Barta's bound for the XXZ model on an elongated hexagonal pyramid

For 13 spins 1/2, H = Σ (−SᵢˣSⱼˣ − SᵢʸSⱼʸ + 0.5 SᵢᶻSⱼᶻ) over 24 bonds: the path 1–2–…–6, the path 7–8–…–12, 1–6, 1–7, 1–13, 2–8, 2–13, 3–9, 3–13, 4–10, 4–13, 5–11, 5–13, 6–12, 6–13, 7–12. Bound the lowest energy E with total Sᶻ = 1/2, and the step from E to the lowest energy with Sᶻ = 3/2.

Bounds are rounded outwards (lower ones down, upper ones up) unless marked “about”, and the stars' minima are rounded down. Errors and the step's range come from the printed bounds.

Every exchange element is −1/2, though the graph has odd loops, so E ≥ min Hψ/ψ for any ψ > 0 on the 1716 configurations with 6 spins down. If a counts antiparallel bonds, ψ = 1 has Hψ/ψ = 3 − 0.75a. As a is at most 21 and averages 24×2×6×7/(13×12) = 168/13, −12.75 ≤ E ≤ −6.692.

Take ψ = tᵃ with t = 1.18. Exchanging an antiparallel bond's spins adds −½t^(the change in a) to the diagonal energy. The worst configuration at each a:
a | configurations | down spins of the worst | Hψ/ψ
21 | 2 | {2,4,6,7,9,11} | −2.25 − ½(3t⁻² + 3t⁻³ + 12t⁻⁴ + 3t⁻⁵) ≥ −7.991
19 | 6 | {2,4,7,9,11,13} | −1.75 − ½(t² + 6t⁻² + 4t⁻³ + 7t⁻⁴ + t⁻⁵) ≥ −7.842
18 | 15 | {2,3,5,6,7,10} | −1.5 − ½(4t⁻¹ + 12t⁻² + 2t⁻³) ≥ −8.113
17 | 66 | {1,4,7,9,11,13} | −1.25 − ½(2t² + 4 + 6t⁻² + 3t⁻³ + 2t⁻⁴) ≥ −8.226
16 | 93 | {2,3,5,7,10,13} | −1 − ½(t² + 2t + 4 + t⁻¹ + 5t⁻² + t⁻³ + t⁻⁴ + t⁻⁵) ≥ −7.877
15 | 200 | {1,3,5,7,9,11} | −0.75 − ½(15) ≥ −8.250
14 | 294 | {1,4,5,7,9,13} | −0.5 − ½(t³ + 3t² + t + 6 + 2t⁻² + t⁻³) ≥ −8.023
13 | 330 | {4…8,10} | −0.25 − ½(t⁴ + t³ + 2t² + 2t + 6 + t⁻¹) ≥ −8.038
12 | 313 | {3,4,5,7,8,13} | −½(t⁵ + t³ + 4t² + 2t + 3 + t⁻¹) ≥ −7.854
11 | 180 | {2,3,4,5,7,13} | 0.25 − ½(2t⁵ + t⁴ + t³ + 2t² + t + 2 + t⁻² + t⁻³) ≥ −7.475
10 | 96 | {1,2,7,8,10,11} | 0.5 − ½(4t⁴ + 2t³ + 2t² + 2) ≥ −7.413
9 | 78 | {1,2,3,4,7,13} | 0.75 − ½(t⁵ + 3t⁴ + 2t³ + 2t² + 1) ≥ −6.838
8 | 36 | {1…5,13} | 1 − ½(3t⁵ + t⁴ + 2t³ + 2) ≥ −6.045
7 | 6 | {1,2,3,7,8,9} | 1.25 − ½(5t⁴ + 2t²) ≥ −4.990
6 | 1 | {7…12} | 1.5 − ½(6t⁵) ≥ −5.364
So E ≥ −8.250.

For comparison, a star of d bonds with Sᶻ = m has its lowest level at −Δ/4 − ½√((d+1)²/4 + (Δ² − 1)m²) if |m| ≤ (d − 1)/2, where Δ = 0.5 is the zz coupling. Its polarized states, at Δd/4, lie higher. H is half the sum of the stars of 3, 4 and 6 bonds around every site, with the minima −0.125 − 4/4, −0.125 − ½√(2.5² − 0.75×0.5²) and −0.125 − ½√(3.5² − 0.75×0.5²), so E ≥ ½(−6×1.125 − 6×1.357 − 1.862) = −8.377.

The eigenvector certifies −7.51762 ≤ E ≤ −7.51761. Barta's and Rayleigh's bounds, each optimized, with parameters counted after symmetry and errors relative to that upper end:
  tᵃ (1 parameter): −8.250 (9.7%) and −7.445 (0.97%)
  a factor per bond and site (6 parameters): −8.066 (7.3%) and −7.456 (0.82%)
  + pairs at distance 2 (10 parameters): −7.856 (4.5%) and −7.503 (0.19%)
  + all pairs (11 parameters): −7.751 (3.1%) and −7.5081 (0.13%)
Rayleigh's best t is about 1.235, and at its unrounded value Barta's bound is about −8.6.

With 5 spins down, such functions give [−7.155, −6.9545]. So by them alone the step lies between −7.155 + 7.5081 = 0.3531 and −6.9545 + 7.751 = 0.7965. That sector's eigenvector certifies [−6.95845, −6.95844], and the two eigenvectors narrow the difference to [0.55916, 0.55918].